Stability against breakup of an exciton on a neutral donor with hole mass 1 and electron mass 1.25

Four point charges move in continuous three-dimensional space, with H = Σ pᵢ²/2mᵢ + Σᵢ<ⱼ qᵢqⱼ/rᵢⱼ and ħ = 1. Particles 1 to 4 have charges +1, −1, −1, +1 and masses ∞, 1.25, 1.25, 1. E is the bottom of the spectrum, with identical particles symmetric in space. Labels such as 12 name groups of particles. Is there a bound state, and by how much?

All bounds are rounded outwards (lower ones down, upper ones up), with T and the required −V rounded up. Percentages come from the printed numbers and, except the first trial function's, are rounded down.

By the HVZ theorem the continuum starts at the lowest breakup into two fragments. A trial energy proves binding only against lower bounds on those. A fragment with no attraction counts as 0, and a pair with attraction −g/r and ν = 1/mᵢ + 1/mⱼ has −g²/(2ν). Triples are bounded below by a verified local energy (Barta) or by their pairs. Upper bounds come from Gaussians or from their own breakups. Rounded outwards:
12, 13: g = 1, ν = 0.8, energy −0.625
24, 34: g = 1, ν = 1.8, energy [−0.27778, −0.27777]
123: [−0.66288, −0.65968], at least 5.5% below its pair 12
124, 134: [−0.62600, −0.62500], not shown to be below its pair 12
234: [−0.29333, −0.29177], at least 5.0% below its pair 24

The breakups, up to symmetry, are:
fragments | their charges | energy
12 + 34 | 0, 0 | [−0.90278, −0.90277]
123 + 4 | −1, +1 | [−0.66288, −0.65968]
124 + 3 | +1, −1 | [−0.62600, −0.62500]
234 + 1 | −1, +1 | [−0.29333, −0.29177]
14 + 23 | +2, −2 | 0
The lowest is 12 + 34.

A first trial function is exp(−Σ aᵢⱼrᵢⱼ²), with a₁₂ = a₁₃ = 0.19, a₂₄ = a₃₄ = 0.037 and the rest zero. Its kinetic energy is (3/2)Σaν ≈ (3/2)(2 × 0.19 × 0.8 + 2 × 0.037 × 1.8) ≈ 0.656. Each ⟨1/r⟩ is √(8/(πΩ)), where Ω is the pair's resistance in a network of conductances aᵢⱼ: Ω₁₂ = Ω₁₃ = 4.834, Ω₁₄ = 16.15, Ω₂₃ = 8.811, Ω₂₄ = Ω₃₄ = 15.72. The potential energy is −2 × 0.7258 + 0.3971 + 0.5376 − 2 × 0.4025 ≈ −1.322. The total, about −0.666, is 26% short of −0.90278.

Sums of such Gaussians, symmetrized and with every aᵢⱼ locally optimized as a random search adds terms, under a growing cap on their widths, give in ball arithmetic the upper bounds U. Margins are relative, and rounded down.
Gaussians | U | margin below −0.90278 | seconds
1 | −0.789 | −12.7% | 0.02
3 | −0.895 | −0.862% | 0.08
8 | −0.932 | 3.23% | 0.3
20 | −0.94606 | 4.79% | 1
60 | −0.94863 | 5.07% | 2.4
200 | −0.94884 | 5.10% | 12

U first passes −0.90278 with eight Gaussians. The system is bound, by at least 0.0460. A separate splitting of H into triples gives E ≥ −1.0819, so the binding energy is at most 0.180.

In the last trial state (⟨1/r⟩ is rounded so as to raise the energy, and ⟨r⟩ is uncertified):
pairs | qᵢqⱼ | ⟨1/r⟩ | ⟨r⟩ | ⟨r⟩ of the pair alone
12, 13 | −1 | 0.90294 | 1.89 | 1.20
14 | +1 | 0.40044 | 3.21 | –
23 | +1 | 0.45001 | 2.96 | –
24, 34 | −1 | 0.47112 | 3.08 | 2.70
Its potential energy is thus V ≤ −1.8976, and its kinetic energy is found to be T ≤ 0.48942/m₂ + 0.48942/m₃ + 0.16579/m₄. For other masses the same state, best dilated, gives E ≤ −V²/(4T). That proves binding if it's below each breakup whose fragments don't have opposite charges, since a 1/r tail binds any that do. For example:
change | T | E ≤ | those breakups ≥ | verdict
m₂ × 0.5 | 1.3404 | −0.6716 | −0.8174 (13 + 24) | undecided
m₂ × 0.9 | 0.99237 | −0.9071 | −0.8898 (13 + 24) | bound
m₂ × 1.1 | 0.91327 | −0.9857 | −0.9653 (12 + 34) | bound
m₂ × 2 | 0.75310 | −1.1953 | −1.5278 (12 + 34) | undecided
m₄ × 0.5 | 1.1147 | −0.8075 | −0.8036 (12 + 34) | bound
m₄ × 0.9 | 0.96729 | −0.9306 | −0.8867 (12 + 34) | bound
m₄ × 1.1 | 0.93380 | −0.9640 | −0.9176 (12 + 34) | bound
m₄ × 2 | 0.86597 | −1.0395 | −1.0097 (12 + 34) | bound
m₂ and m₃ × 0.5 | 1.7320 | −0.5197 | −0.5049 (12 + 34) | bound
m₂ and m₃ × 0.9 | 1.0359 | −0.8690 | −0.8273 (12 + 34) | bound
m₂ and m₃ × 1.1 | 0.87768 | −1.0256 | −0.9770 (12 + 34) | bound
m₂ and m₃ × 2 | 0.55733 | −1.6152 | −1.6072 (12 + 34) | bound
At the original masses it's enough that −V ≥ 1.8511 > √(4 × 0.94887 × 0.90278). The repulsions add up to at most 0.8505 and can only raise thresholds, so they could all be 5.4% stronger.

Suppose that only one level of the trial state's symmetry lay below ρ = −0.90278, which isn't proved. With the state's variance of 0.0179 and ρ − U ≥ 0.0460, Temple's inequality would give E ≥ −0.9488448 − 0.0179/0.0460 ≥ −1.338, no better than −1.0819. A further calculation, which weights the residual by the inverse kinetic energy (Lehmann and Goerisch), would give −0.949222. Without the hypothesis, this shows only that some level lies between that value and ρ.